The 5pπ level of NaH¹¹⁺ at R = 6 bohr

An electron in ℝ³ has H = −½Δ − 11/r_A − 1/r_B in atomic units, with A and B fixed 6 apart. In ξ = (r_A+r_B)/6 and η = (r_B−r_A)/6, 5pπ has axial angular momentum m = 1, 3 nodes in ξ and no node in η. We enclose the 5pπ eigenvalue E.

Bounds are rounded outwards (lower ones down, upper ones up). Gaps and percentages come from the printed numbers, unless stated otherwise.

At R = 0 the level is the 5p state of charge 12, at −72/25. At large R, 5pπ becomes A's n = 5 parabolic state with n₁ = 3, n₂ = 0, at −121/50. The multipole series −121/50 − 1/R + 45/(22R²) − 375/(121R³) estimates −2.5442, without proof.

With E = −(1/18)p², 2r_Ar_B(H−E) splits into
X = −∂(ξ²−1)∂ + 1/(ξ²−1) + p²(ξ²−1) − 72ξ on ξ > 1 and Y = −∂(1−η²)∂ + 1/(1−η²) + p²(1−η²) − 60η on |η| < 1.
Let α be X's fourth eigenvalue, and β Y's lowest. Both grow with p, and they cancel at the p of 5pπ. So any p and λ with α ≥ λ ≥ −β prove E ≥ −(1/18)p², and the reverse inequalities prove the reverse.

For a lower bound take p = 6.8 and λ = 27.2, and put ν = 72/2p = 90/17 and x = 13.6(ξ−1). Expand in Laguerre functions, f = √x e^(−x/2) Σ cₖLₖ⁽¹⁾(x), whose squared norms go as the binomials C(k+1,1). X is the diagonal 27.2(k+1) − ν(ν−1) − 72, plus D†D with D = x d/dx + x/2 − 73/17, minus 6.8/(x+27.2). D†D is a sum of squares that link neighbouring k. The last term is −1/4 plus more squares, since f²x/(x+27.2) is the minimum of (f−d)² + xd²/27.2 over a second series d with coefficients dₖ. Dropping the squares that reach k ≥ 5 can only lower X − 27.2. It leaves a diagonal tail ≥ 41.0 and this form, exact in the proof and rounded here:
−94.98c₀² − 135.6c₁² − 121.8c₂² − 53.53c₃² + 69.08c₄² + (3.794c₀ + 2c₁)² + 2(2.794c₁ + 3c₂)² + 3(1.794c₂ + 4c₃)² + 4(0.7941c₃ + 5c₄)² + 0.25(c₀ − d₀)² + 0.5(c₁ − d₁)² + 0.75(c₂ − d₂)² + (c₃ − d₃)² + 1.25(c₄ − d₄)² + 0.01838(d₀ − d₁)² + 0.05515(d₁ − d₂)² + 0.1103(d₂ − d₃)² + 0.1838(d₃ − d₄)².
Gaussian elimination, here and below on the exact form, gives the pivots 0.268 (d₀), −80.6 (c₀), 0.572 (d₁), −115 (c₁), 0.910 (d₂), −91.5 (c₂), 1.28 (d₃), 2.24 (c₃), 1.40 (d₄), 57.6 (c₄). Each negative one counts an eigenvalue under λ, and with 3 negative pivots, α ≥ 27.2.

On series Σ (2l+1)uₗPₗ⁽¹⁾(η) of associated Legendre functions, Y + 27.2 has the form Σ C(l+1,2)[(2l+1)(l²+l−32.8)uₗ² + 60(l+2)(uₗ−uₗ₊₁)² + 46.24(l+2)(l+3)(uₗ−uₗ₊₂)²/(2l+3)]. Dropping the squares that reach l ≥ 9 leaves a tail ≥ 57.2 and this symmetric 8×8 band matrix:
l | diagonal | to l+1 | to l+2 | pivot
1 | 198.6 | −180 | −111.0 | 199
2 | 894.3 | −720 | −396.3 | 731
3 | 2682 | −1800 | −924.8 | 1699
4 | 6410 | −3600 | −1766 | 3229
5 | 13351 | −6300 | −2988 | 5648
6 | 25318 | −10080 | −4661 | 10215
7 | 37932 | −15120 | – | 14888
8 | 43771 | – | – | 9500
With no negative pivot, β ≥ −27.2 and E ≥ −(1/18)(6.8)² ≥ −2.569.

For an upper bound keep every square, but set the coefficients with k ≥ 5 or l ≥ 9 to zero, which can only raise α and β. At p = 6.75, λ = 26.5 and ν = 16/3, X − 26.5 gives
−94.86c₀² − 135.7c₁² − 122.6c₂² − 55.44c₃² + 65.69c₄² + (3.833c₀ + 2c₁)² + 2(2.833c₁ + 3c₂)² + 3(1.833c₂ + 4c₃)² + 4(0.8333c₃ + 5c₄)² + 5(−0.1667c₄)² + 0.25(c₀ − d₀)² + 0.5(c₁ − d₁)² + 0.75(c₂ − d₂)² + (c₃ − d₃)² + 1.25(c₄ − d₄)² + 0.01852(d₀ − d₁)² + 0.05556(d₁ − d₂)² + 0.1111(d₂ − d₃)² + 0.1852(d₃ − d₄)² + 0.2778d₄²,
with pivots 0.269 (d₀), −80.1 (c₀), 0.573 (d₁), −115 (c₁), 0.911 (d₂), −91.9 (c₂), 1.28 (d₃), 0.788 (c₃), 1.66 (d₄), −188 (c₄), so α < 26.5. Y + 26.5 gives Σ C(l+1,2)[(2l+1)(l²+l−33.5)uₗ² + 60(l+2)(uₗ−uₗ₊₁)² + 45.5625(l+2)(l+3)(uₗ−uₗ₊₂)²/(2l+3)], which is about −35285 at (u₁, u₂, u₃, u₄, u₅, u₆, u₇, u₈) = (100, 77, 53, 32, 17, 8, 3, 1). So β < −26.5 and E < −2.531.

Keeping N Laguerre and L Legendre terms, and tuning p, gives these bounds on E. The spreads are the distances between the two bounds on α, and on β, at the true p.
N | L | α spread | β spread | lower | upper | gap/(−E) | time
0 | 0 | – | – | −4.41 | none | – | 5 ms
5 | 2 | 0.0004 | 63 | −3.66 | −1.77 | 74% | 8 ms
5 | 4 | 0.0004 | 26 | −3.22 | −2.33 | 35% | 9 ms
5 | 6 | 0.0004 | 7 | −2.75 | −2.51 | 9.4% | 8 ms
5 | 8 | 0.0004 | 0.5 | −2.557 | −2.540 | 0.67% | 9 ms
5 | 10 | 0.0004 | 0.01 | −2.54312 | −2.54266 | 0.018% | 8 ms
5 | 12 | 0.0004 | 0.0002 | −2.542736 | −2.542717 | 0.00075% | 9 ms
6 | 14 | 3×10⁻⁶ | 2×10⁻⁶ | −2.54272263 | −2.54272248 | 5.9×10⁻⁶% | 9 ms
The first row, with no squares, solves 16p + 36/p − 1296/p² = 130.25. With long cuts but one whole group of squares omitted, the bound is −2.99 without p²(1−η²) (18% too low), −2.96 without D†D (16% too low), −2.80 without 60(1−η) (10% too low) and −2.5442 without the differences of the dₖ (0.058% too low). The estimate −2.5442 was 0.058% too low.

Uncertified, the eigenfunctions of X and Y for 5pπ have ⟨ξ⟩ = 1.553, ⟨ξ²⟩ = 2.608, ⟨η⟩ = 0.878 and ⟨η²⟩ = 0.779. So ⟨1/r_A⟩ = (1/3)(1.553 + 0.878)/(2.608 − 0.779) = 0.443, ⟨1/r_B⟩ = (1/3)(1.553 − 0.878)/(2.608 − 0.779) = 0.123. Their unrounded values give ⟨−½Δ⟩ = 2.45 and, by the virial theorem, dE/dR = 0.015.

Changing B's charge at R = 6, cuts that reach a gap of 0.01% before rounding give:
Z_B | p | N | L | E
0 | 6.6 | 5 | 11 | [−2.4201, −2.4199]
0.25 | 6.6 | 5 | 11 | [−2.4508, −2.4506]
0.5 | 6.7 | 5 | 11 | [−2.4814, −2.4812]
0.75 | 6.7 | 5 | 11 | [−2.5121, −2.5119]
1 | 6.8 | 5 | 11 | [−2.5428, −2.5427]
1.25 | 6.8 | 5 | 11 | [−2.5736, −2.5734]
1.5 | 6.8 | 5 | 11 | [−2.6043, −2.6042]